Replacing the long-range repulsion in a C₁₂H₁₂ non-Kekulé diradical with one square by a short-range lower bound

The molecule is C₁₂H₁₂, with the SMILES [CH2]C(=C)C(=C)C=C1C(=C)C=C1[CH2]. Its 12 carbons, numbered in that order, have one π orbital each, and the 12 bonds are 1–2–3, 4–5, 6–7–8–9, 10–11–12, 2–4, 4–6, 7–11 and 8–10. The Hamiltonian is H = −t Σ hᵢⱼ + U Σ nᵢ↑nᵢ↓ + Σ Vᵢⱼ(nᵢ − 1)(nⱼ − 1), where hᵢⱼ = Σσ (c†ᵢσ cⱼσ + h.c.) hops along a bond. Here t = 2.4 eV and U = 8 eV. The geometry is idealized as flat, with bonds of 1.4 Å, regular rings, radial bonds from the rings and 120° angles in the chains; 1–2–4–5, 2–4–6–7 and 4–6–7–11 are trans. The last sum has each pair of atoms once. At r Å apart, Vᵢⱼ is the screened form U/(2√(1 + 0.6117r²)) rounded to 0.01 eV, which at the shortest distances gives 2.70 eV at 1.40 Å, 2.17 eV at 1.98 Å and 1.89 eV at 2.39 Å.

E₀ is the lowest energy of this finite Pariser–Parr–Pople model with 12 π electrons. How much of the repulsion can a short-range model keep, while staying below it as an operator?

Bounds are rounded outwards (lower ones down, upper ones up), and the uniform repulsion W is rounded down. Errors come from the printed numbers.

Up to one-body terms the repulsion is ½Σᵢⱼ Vᵢⱼnᵢnⱼ, with Vᵢᵢ = U. Some of its rows are:
atom 1: 8.00, 2.70, 1.87, 1.87, 1.31, 1.66, 1.16, 0.94, 0.87, 0.81, 0.94, 0.87
atom 2: 2.70, 8.00, 2.70, 2.70, 1.87, 1.87, 1.31, 1.09, 1.06, 0.89, 0.99, 0.87
atom 3: 1.87, 2.70, 8.00, 1.87, 1.66, 1.31, 1.02, 0.92, 0.96, 0.76, 0.81, 0.71
atom 4: 1.87, 2.70, 1.87, 8.00, 2.70, 2.70, 1.87, 1.53, 1.44, 1.15, 1.28, 1.04
atom 5: 1.31, 1.87, 1.66, 2.70, 8.00, 1.87, 1.66, 1.67, 1.89, 1.18, 1.17, 0.93
atom 6: 1.66, 1.87, 1.31, 2.70, 1.87, 8.00, 2.70, 1.77, 1.42, 1.42, 1.77, 1.42

Put xᵢ = nᵢ − 1, so that Σxᵢ = 0; all eigenvalues below are on such neutral vectors. If V − W is positive semidefinite on them, dropping ½x·(V − W)x can only lower the energy. This is Onsager's argument, and it leaves the repulsion W and a one-body potential. The simpler model's ground state, tried in the full H, also gives an upper bound. A uniform on-site W can be as large as V's least eigenvalue, 4.571 eV, whose charge pattern is (0.08, −0.20, 0.05, 0.33, −0.15, −0.36, 0.52, −0.41, 0.15, 0.25, −0.39, 0.12). With W = 4.57 eV, the dropped term's mean in H's numerical ground state is spread over V's eigenvectors as follows.

eigenvalue v | ⟨x²⟩ along it | ½(v − 4.57)⟨x²⟩
4.571 | 0.5547 | 0.0003
4.692 | 0.5041 | 0.031
4.993 | 0.4674 | 0.099
5.102 | 0.4545 | 0.121
5.338 | 0.4090 | 0.157
5.804 | 0.2338 | 0.144
6.087 | 0.2462 | 0.187
6.542 | 0.1963 | 0.194
7.308 | 0.1254 | 0.172
8.135 | 0.1181 | 0.211
11.686 | 0.0446 | 0.159

A small semidefinite program then chooses, for each of three ranges, a W that is positive semidefinite on neutral vectors and makes that mean nearly least, and V − W ⪰ 0 is checked exactly after rounding. The longest-ranged W is not shown. The table has each entry where some W isn't 0.

atom or pair | V | W on-site | W up to one bond
1 | 8.00 | 6.00 | 5.68
2 | 8.00 | 4.00 | 5.24
3 | 8.00 | 5.99 | 5.96
4 | 8.00 | 4.46 | 5.48
5 | 8.00 | 4.95 | 5.52
6 | 8.00 | 4.63 | 5.40
7 | 8.00 | 4.64 | 5.41
8 | 8.00 | 4.01 | 5.36
9 | 8.00 | 5.64 | 5.55
10 | 8.00 | 5.51 | 5.51
11 | 8.00 | 3.99 | 5.30
12 | 8.00 | 6.01 | 6.14
1–2 | 2.70 | 0 | 0.31
2–3 | 2.70 | 0 | 0.45
2–4 | 2.70 | 0 | 0.38
4–5 | 2.70 | 0 | 0.51
4–6 | 2.70 | 0 | 0.42
6–7 | 2.70 | 0 | 0.45
7–8 | 2.70 | 0 | 0.37
7–11 | 2.70 | 0 | 0.36
8–9 | 2.70 | 0 | 0.48
8–10 | 2.70 | 0 | 0.40
10–11 | 2.70 | 0 | 0.30
11–12 | 2.70 | 0 | 0.63

Each interacting model's energy is certified by Barta's inequality in Lieb's cone of spin-reflection-positive states, in about 5.2 s. The best determinant found, with Sᶻ = 1, gives −19.257 eV, which is 1.797 eV above the last row's upper bound. Errors are measured from that bound, as shares of this correlation energy.

W | largest eigenvalue of V − W | dropped term's mean in H's state | Σ⟨nᵢ↑nᵢ↓⟩ in the simpler model | E₀ ≥ | E₀ ≤ | lower bound's error
none (Hartree) | 11.69 | 9.137 | degenerate | −33.247 | – | 679%
uniform on-site | 7.12 | 1.475 | 1.86 | −22.651 | −20.917 | 89%
on-site | 6.84 | 1.046 | 1.79 | −22.173 | −20.974 | 62%
up to one bond | 5.38 | 0.549 | 1.74 | −21.628 | −21.028 | 32%
up to two bonds | 2.44 | 0.270 | 1.71 | −21.333 | −21.046 | 16%
all of V | 0.00 | 0.000 | 1.68 | −21.055 | −21.054 | –

Cutting V off in the fluctuations x, while keeping the one-body potential, isn't safe. Taking U alone or U and the bonds' Vᵢⱼ as W leaves least eigenvalues of −3.43 and −4.03 eV in V − W, and gives energies of about −17.301 and −20.834 eV, both above E₀.